An interlayer exciton in a magnetic field

The carriers' planes are d = 1 apart, so v = 1/√(r² + 1). In excitonic units the relative motion in the continuum plane has H = −½∇² + V, with V = −v + 0.0078125r² for equal masses and zero pseudomomentum in a field B = 0.25. Enclose E, the lowest level with angular momentum m = 0.

Bounds are rounded outwards (lower ones down, upper ones up), and coefficients so as to lower each tangent and raise the parabola. Gaps and percentages come from the printed numbers.

Near 0, v ≈ 1 − 0.5r², and far out v ≈ 1/r − 0.5/r³. Since V ≥ −1/r, the Coulomb level with no nodes, n = 1/2, gives E ≥ −1²/(2·0.5²) = −2. V is convex in 1/r, so it lies above its tangent at r = 0.86, −0.419 − 0.2872/r. Hence E ≥ −0.419 − 0.2872²/(2·0.5²) ≥ −0.584. V is concave in r², so it lies below the parabola −0.72 + 0.08226r² that touches at r = 1.6. Its frequency is ω = √0.16452, so E ≤ −0.72 + ω ≤ −0.314.

The positive function ψ = (r + 1.9)^(2.66) exp(−1.4011r) has
  Hψ/ψ = V − 0.981540605 + 0.00055/r + 4.426926/(r + 1.9) − 2.2078/(r + 1.9)².
Interval arithmetic shows that this exceeds −0.422 everywhere, so by Barta's theorem E does too.
Some values, each from the unrounded v:
r | r·v | V | tangent | parabola | Hψ/ψ
0.04 | 0.0400 | −0.999 | −7.60 | −0.720 | −0.272
0.1 | 0.0995 | −0.995 | −3.29 | −0.719 | −0.309
0.4 | 0.371 | −0.927 | −1.14 | −0.707 | −0.400
0.7 | 0.573 | −0.815 | −0.829 | −0.680 | −0.420
1 | 0.707 | −0.699 | −0.706 | −0.638 | −0.416
2 | 0.894 | −0.416 | −0.563 | −0.391 | −0.407
4 | 0.970 | −0.118 | −0.491 | 0.596 | −0.412
7 | 0.990 | 0.241 | −0.460 | 3.31 | −0.271

Temple's E ≥ ⟨H⟩ − variance/(ρ − ⟨H⟩) needs a floor ρ under all but one level of m = 0. The tangent at r = 2.3, with n = 3/2, gives 0.0605 − 0.9614²/(2·1.5²) ≥ −0.1449. That is used as ρ. The trial φ = (1 + 0.96r)exp(−0.96r) has Hφ = (0.9216 − 0.442368r)exp(−0.96r) + Vφ, so ⟨H⟩ ≈ 0.15360 − 0.58712 + 0.02826 = −0.40526, the first term being kinetic, with variance 0.00296. Subtracting 0.00296/0.260 gives E ≥ −0.417.

Lehmann's and Ritz's bounds from (1 + αr)exp(−αr), with a geometric sequence of α chosen afresh in each row. The moments (uncertified) are Ritz's, and the variance is that of the mixture with the highest Temple bound. Gaps are relative to the last ⟨v⟩.
functions | first α | ratio | ⟨r⟩ | ⟨v⟩ | variance | lower | upper | gap/⟨v⟩ | seconds, given the α
1 | 0.96 | – | 1.62 | 0.587 | 0.0030 | −0.417 | −0.405 | 0.020 | 0.02
2 | 1.2 | 1.3 | 1.48 | 0.610 | 3.8e-5 | −0.40899 | −0.40884 | 2.5e-4 | 0.02
3 | 0.75 | 1.5 | 1.48 | 0.611 | 2.0e-5 | −0.408940 | −0.408864 | 1.2e-4 | 0.03
5 | 1 | 1.2 | 1.48 | 0.610 | 3.4e-6 | −0.408888 | −0.408875 | 2.1e-5 | 0.05
8 | 0.7 | 1.3 | 1.48 | 0.610 | 1.1e-7 | −0.40887639 | −0.40887600 | 6.4e-7 | 0.07

So −0.40887639 ≤ E ≤ −0.40887600. Half of the variance comes from r < 1.3 with one function, and from r < 4.1 with 8. Relative to ⟨v⟩, the earlier lower bounds fall short of the best upper one by 261% (Coulomb), 29% (tangent) and 2.2% (Barta).

Some low levels:
m, level | tangent | parabola | lower | upper
0, 1 | −0.584 | −0.314 | −0.40888 | −0.40887
1, 1 | −0.1449 | −0.0237 | −0.08159 | −0.08158
0, 2 | −0.1449 | 0.1615 | 0.06313 | 0.06314
2, 1 | 0.0739 | 0.1615 | 0.12961 | 0.12962
1, 2 | 0.0739 | 0.3183 | 0.24123 | 0.24125
0, 3 | 0.0739 | 0.4643 | 0.37035 | 0.37052
So 2p lies at least 0.144 below 2s.